The vorticity at which a superconducting disc nucleates in a non-uniform field

The linearized Ginzburg–Landau operator H = (−i∇ − A)² − 6r² acts on the continuum disc r < 1, with ∂ψ/∂r = 0 at r = 1. The field is B = −2 + 12r², so A_φ = −r + 3r³. Which angular factor e^(imφ) has the lowest level E, and what is E?

Bounds, including those on the potential, are rounded outwards (lower ones down, upper ones up). Gaps come from the printed numbers.

The enclosed flux is Φ = −r² + 3r⁴ quanta, and sector m has the potential (m − Φ)²/r² − 6r². Since −1/12 ≤ Φ ≤ 2, any m < −1 or m > 2 has a higher potential everywhere than the nearer of those two, and can't be lowest. Put x = r² and write the radial function as r^|m| f(x). For f > 0 obeying the boundary conditions, a sector's lowest level lies within the range of Hf/f (Barta). When its numerator and denominator are expanded in x^j(1 − x)^(n − j), with n the larger degree, Hf/f is a weighted mean of the ratios of their coefficients. Numerical solutions suggest separating the sectors at −1.6.

The potential alone exceeds 0 for m = −1.

m = 0: Hf = −4x f″ − 4f′ − (5x + 6x² − 9x³)f, with f′(1) = 0.
  f = 3 + 2x − 2x³ + x⁴, f′ = 2 − 6x² + 4x³,
  Hf/f = (−8 − 15x + 44x² − 49x³ + 28x⁴ + 7x⁵ − 24x⁶ + 9x⁷)/(3 + 2x − 2x³ + x⁴).
The ratios are −8/3 ≈ −2.67, −71/23 ≈ −3.09, −214/75 ≈ −2.85, −334/133 ≈ −2.51, −308/138 ≈ −2.23, −156/84 ≈ −1.86, −48/28 ≈ −1.71, −8/4 ≈ −2.00, all below −1.6.

m = 1: Hf = −4x f″ − 8f′ + (2 − 11x − 6x² + 9x³)f, with f′(1) = −½f(1).
  f = 9 + 4x − 7x² + 2x³, f′ = 4 − 14x + 6x²,
  Hf/f = (−14 + 77x − 208x² + 138x³ + 56x⁴ − 75x⁵ + 18x⁶)/(9 + 4x − 7x² + 2x³).
The ratios are −14/9 ≈ −1.56, −7/58 ≈ −0.12, −33/148 ≈ −0.22, −204/194 ≈ −1.05, −218/139 ≈ −1.57, −80/52 ≈ −1.54, −8/8 ≈ −1.00, all above −1.6.

m = 2: Hf = −4x f″ − 12f′ + (4 − 17x − 6x² + 9x³)f, with f′(1) = −f(1).
  f = 2 − x, f′ = −1,
  Hf/f = (20 − 38x + 5x² + 24x³ − 9x⁴)/(2 − x).
The ratios are 20/2 ≈ 10.00, 42/7 ≈ 6.00, 11/9 ≈ 1.22, 0/5 ≈ 0.00, 2/1 ≈ 2.00, all above −1.6.

So the ground state has m = 0. Polynomials fitted to flatten Hf/f about the numerical energies, checked exactly, for it and for m = 1, which lies about 1.23 higher:
degree | E ≥ | E ≤ | m = 1 level ≥ | ≤ | E's gap/splitting | seconds
3 | −2.65 | −1.93 | −1.48 | −0.63 | 0.59 | 0.01
4 | −2.318 | −2.303 | −1.13 | −1.02 | 0.012 | 0.01
6 | −2.3116 | −2.3092 | −1.0790 | −1.0759 | 0.0020 | 0.01
8 | −2.3103901 | −2.3103802 | −1.077493 | −1.077449 | 8.0e-6 | 0.02

The candidate sectors' lowest levels are about 2.388 (m = −1), −2.310 (m = 0), −1.077 (m = 1) and 2.242 (m = 2). The commutator bound H ≥ B − 6r² would claim −2, which is false here: it omits a boundary term.

The lowest sector as B is scaled:
factor | m | lower | upper
0.3 | 0 | −3.0960 | −3.0959
0.55 | 0 | −2.9069 | −2.9068
0.85 | 0 | −2.5432 | −2.5431
1 | 0 | −2.3104 | −2.3103
1.1 | 0 | −2.1382 | −2.1381